Testing the largest local energy for a quadratic-plus-quartic potential in three dimensions

(a) A particle in three dimensions has H = −∇² + V with V = r⁴/2 − r²/4 (ħ²/2m = 1). E₀ is its lowest energy with angular momentum ℓ = 1. Writing ψ = rYf(r), with Y a spherical harmonic, makes f a radial function in 5 dimensions, with ∇²f = f″ + 4f′/r and weight r⁴. Let φ > 0 stand for f and have −φ′/φ = W, where W = r/2 − 3r². Prove or refute the claim E₀ ≤ sup Hφ/φ.
(b) As in (a), with V = r⁴/2 − 2r² and W = −3r².
(c) As in (a), with V = r⁴/2 − 4r² and W = −3r² − r.

Bounds are rounded outwards (lower ones down, upper ones up). Gaps and percentages come from the rounded numbers as printed.

(a) The local energy is U = Hφ/φ = V + div W − W², where div W = W′ + 4W/r. Here
  div W = 5/2 − 18r and W² = 9r⁴ − 3r³ + r²/4
  U = −17r⁴/2 + 3r³ − r²/2 − 18r + 5/2
  5/2 − U = 17r⁴/2 − 3r³ + r²/2 + 18r = (17/2)r²(r − 3/17)² + 4r²/17 + 18r ≥ 0
so sup U ≤ 5/2 = 2.5. That would bound E₀ if φ were a trial state, but it is not normalizable.

The other half of Barta's inequality, E₀ ≥ inf U, holds for any other W too, and needs no decay. With W = ar, U = r⁴/2 − (a² + 1/4)r² + 5a, and inf U is largest near a = 1.30. For W = 3r/2,
  div W = 15/2 and W² = 9r²/4
  U = r⁴/2 − 5r²/2 + 15/2
  U − 35/8 = r⁴/2 − 5r²/2 + 25/8 = (1/2)(r² − 5/2)² ≥ 0
so E₀ ≥ 35/8 > 4.37. That exceeds 5/2, so the claim is false.

Upper bound. The state f = e^(−ar²/2) has ⟨rⁿ⁺²⟩/⟨rⁿ⟩ = (n + 5)/(2a), and kinetic energy 5a/2. So ⟨H⟩ = 5a/2 + 35/(8a²) − 5/(8a), which has a minimum near a = 1.46, and a = 3/2 gives E₀ ≤ 15/4 + 35/18 − 5/12 = 95/18 < 5.28.

So 4.37 ≤ E₀ ≤ 5.28, a gap of 17% of the height above the bottom of the well (5.24). Numerically (uncertified) E₀ ≈ 5.213. On the same scale the lower bound misses it by 16%, and the upper by 1.3%.

(b) Here
  div W = −18r and W² = 9r⁴
  U = −17r⁴/2 − 2r² − 18r
  −U = 17r⁴/2 + 2r² + 18r ≥ 0
so sup U ≤ 0. That would bound E₀ if φ were a trial state, but it is not normalizable.

With W = ar, U = r⁴/2 − (a² + 2)r² + 5a, and inf U is largest near a = 0.893. For W = r,
  div W = 5 and W² = r²
  U = r⁴/2 − 3r² + 5
  U − 1/2 = r⁴/2 − 3r² + 9/2 = (1/2)(r² − 3)² ≥ 0
so E₀ ≥ 1/2 = 0.5. That exceeds 0, so the claim is false.

Upper bound. Take f = (1 + r²)χ with χ = e^(−3r²/4), so that f′/χ = r/2 − 3r³/2. Averaging over the normalized χ², ⟨rⁿ⁺²⟩/⟨rⁿ⟩ = (n + 5)/3, so ⟨r²⟩ = 5/3, ⟨r⁴⟩ = 35/9, ⟨r⁶⟩ = 35/3 and ⟨r⁸⟩ = 385/9. Then
  norm = ⟨r⁴ + 2r² + 1⟩ = 35/9 + 10/3 + 1 = 74/9
  kinetic = ⟨9r⁶/4 − 3r⁴/2 + r²/4⟩ = 105/4 − 35/6 + 5/12 = 125/6
  potential = ⟨r⁸/2 − r⁶ − 7r⁴/2 − 2r²⟩ = 385/18 − 35/3 − 245/18 − 10/3 = −65/9
and E₀ ≤ (125/6 − 65/9)/(74/9) = 245/148 < 1.66.

So 0.50 ≤ E₀ ≤ 1.66, a gap of 32% of the height above the bottom of the well (3.61). Numerically (uncertified) E₀ ≈ 1.605. On the same scale the lower bound misses it by 31%, and the upper by 1.5%.

(c) Here
  div W = −18r − 5 and W² = 9r⁴ + 6r³ + r²
  U = −17r⁴/2 − 6r³ − 5r² − 18r − 5
  −5 − U = 17r⁴/2 + 6r³ + 5r² + 18r ≥ 0
so sup U ≤ −5. That would bound E₀ if φ were a trial state, but it is not normalizable.

With W = kr² + b + a/r, U = (1/2 − k²)r⁴ − (2bk + 4)r² + (6k − 2ak)r − b² + (4b − 2ab)/r + (3a − a²)/r², and inf U is largest near a = 1.39, b = −2.30 and k = 0.685. For W = 11r²/16 − 19/8 + 3/(2r),
  div W = 33r/8 − 19/(2r) + 9/(2r²) and W² = 121r⁴/256 − 209r²/64 + 33r/16 + 361/64 − 57/(8r) + 9/(4r²)
  U = 7r⁴/256 − 47r²/64 + 33r/16 − 361/64 − 19/(8r) + 9/(4r²)
  r²(U + 14/3) = 7r⁶/256 − 47r⁴/64 + 33r³/16 − 187r²/192 − 19r/8 + 9/4 = (r − 2)²[(r − 5/3)²(7r²/256 + 77r/384 + 143/768) + 55r/864 + 269/34560] + (121/960)(r − 12/11)² ≥ 0
so E₀ ≥ −14/3 > −4.667. That exceeds −5, so the claim is false.

Upper bound. Take f = χ = r^(7/2) e^(−3r²/4), so that f′/χ = 7/(2r) − 3r/2. Averaging over the normalized χ², ⟨rⁿ⁺²⟩/⟨rⁿ⟩ = (n + 12)/3, so ⟨1/r²⟩ = 3/10, ⟨r²⟩ = 4 and ⟨r⁴⟩ = 56/3. Then
  kinetic = ⟨9r²/4 − 21/2 + 49/(4r²)⟩ = 9 − 21/2 + 147/40 = 87/40
  potential = ⟨r⁴/2 − 4r²⟩ = 28/3 − 16 = −20/3
and E₀ ≤ 87/40 − 20/3 = −539/120 < −4.491.

So −4.667 ≤ E₀ ≤ −4.491, a gap of 5.2% of the height above the bottom of the well (3.39). Numerically (uncertified) E₀ ≈ −4.6066. On the same scale the lower bound misses it by 1.8%, and the upper by 3.4%.